Is there a gap in a qutrit chain with the moves 02 ↔ 12 and 11 ↔ 22?

Each site of an infinite chain has the states |0⟩, |1⟩, |2⟩, and H = Σhᵢ, where hᵢ acts on 2 consecutive sites as P₁ + P₂ + 2P₃, with orthogonal projectors on
P₁: |02⟩ − 2|12⟩
P₂: 2|11⟩ + |22⟩
P₃: |01⟩
Bound Δ, the infimum of the positive spectrum over all finite defects and domain walls between zero-energy states.

All bounds are rounded outwards (lower ones down, upper ones up). The percentage width comes from the printed bounds, as does the percentage after “at least”, which is rounded down.

Up to period 3, the repeating pattern on which no term acts is 0.

Upper bounds. H maps a finite defect in such patterns only to other shapes and positions of it, and any positive level among these is at least Δ. A search of hundreds of defects for low levels gave these examples:
- …000 201 000… and …000 1201 000… form a closed class, which stays in place. On it 5H = [[11,−2], [−2,24]]. Here the lowest level is (35 − √185)/10 ≤ 2.140.
- …000 1 000… cannot move. On it H = 2.
- …000 2 000… and …000 12 000… form a closed class, which stays in place. On it 5H = [[1,−2], [−2,14]]. Here the lowest level is (15 − √185)/10 ≤ 0.1399.

On 3 sites, h₁+h₂ splits the strings on which it acts into connected classes:
001 (and 3 more with this spectrum): 2
002 012: [[1,−2], [−2,14]]/5, characteristic polynomial 5x² − 15x + 2, eigenvalues (15 − √185)/10, (15 + √185)/10
011 022 111 122 221: [[14,2,0,0,0], [2,2,0,−2,0], [0,0,8,2,2], [0,−2,2,5,0], [0,0,2,0,1]]/5, characteristic polynomial 625x⁵ − 3750x⁴ + 7225x³ − 4900x² + 816x − 32, eigenvalues 0.0573, 0.161, 1.02, 1.89, …
020 120 (and 3 more with this spectrum): [[1,−2], [−2,4]]/5, eigenvalues 0, 1
102 112 211 222: [[1,−2,0,0], [−2,8,0,2], [0,0,4,2], [0,2,2,2]]/5, characteristic polynomial x(x − 1)(25x² − 50x + 8), eigenvalues 0, (5 − √17)/5, 1, (5 + √17)/5

Lower bounds. Let εₘ be the least nonzero level of m consecutive terms with open ends. Terms more than 1 apart commute, so their products are ≥ 0, and ‖h‖ ≤ 2. Squaring the block and adding its translates, as Knabe did, then gives Δ ≥ (mεₘ − 2)/(m − 1), which no length below makes positive. More flexibly, a semidefinite program makes Σᵢⱼhᵢhⱼ/(m − |i − j|) − γΣhᵢ/m + Y⊗1 − 1⊗Y ≥ 0 on the block, where Y acts on the excited states of m − 1 terms, within each class of strings that they connect. Over all translates Y cancels and only distant products are missing, so H² ≥ γH and Δ ≥ γ.
m | largest matrix | εₘ ≥ | in the class of | unknowns in Y | γ | seconds
2 | 5 | 0.0573 | 011 | 3 | fails (≈ −0.78) | 0.03
3 | 14 | 0.0149 | 0102 | 32 | fails (≈ −0.14) | 0.06
4 | 35 | 0.00721 | 10202 | 250 | 0.0339 | 0.4
5 | 104 | 0.00721 | 102020 | 1830 | 0.0471 | 4
6 | 275 | 0.00721 | 1020200 | – | not run | 0.3

What mattered at m = 5. Each version of that inequality is limited by a worst block state (uncertified), whose products at distance 0, 1, … add up to about the best γ, in units of its energy. With Y = 0 it has 20, 45, 35, ≈0, ≈0% of its energy on successive terms, whereas Y forces equal shares.
version | % of its energy in the leading parts of h | products by distance | γ
Y = 0 | P₂: 66, P₁: 18, P₃: 16 | 1.157, −1.421, 0.015, ≈0, ≈0 | none
no products beyond distance 1 | P₂: 65, P₃: 22, P₁: 13 | 1.217, −1.447 | none
full | P₂: 70, P₁: 21, P₃: 9 | 1.0867, −1.1734, 0.1293, 0.0036, 0.0010 | 0.0471

So 0.0471 ≤ Δ ≤ 0.1399, a width of 66% of the upper bound. The level ε₆ ≤ 0.00722, with 2, 28, 57, 13, ≈0, ≈0% of its energy on successive terms, lies at least 84% below Δ: the ends put it inside the bulk gap.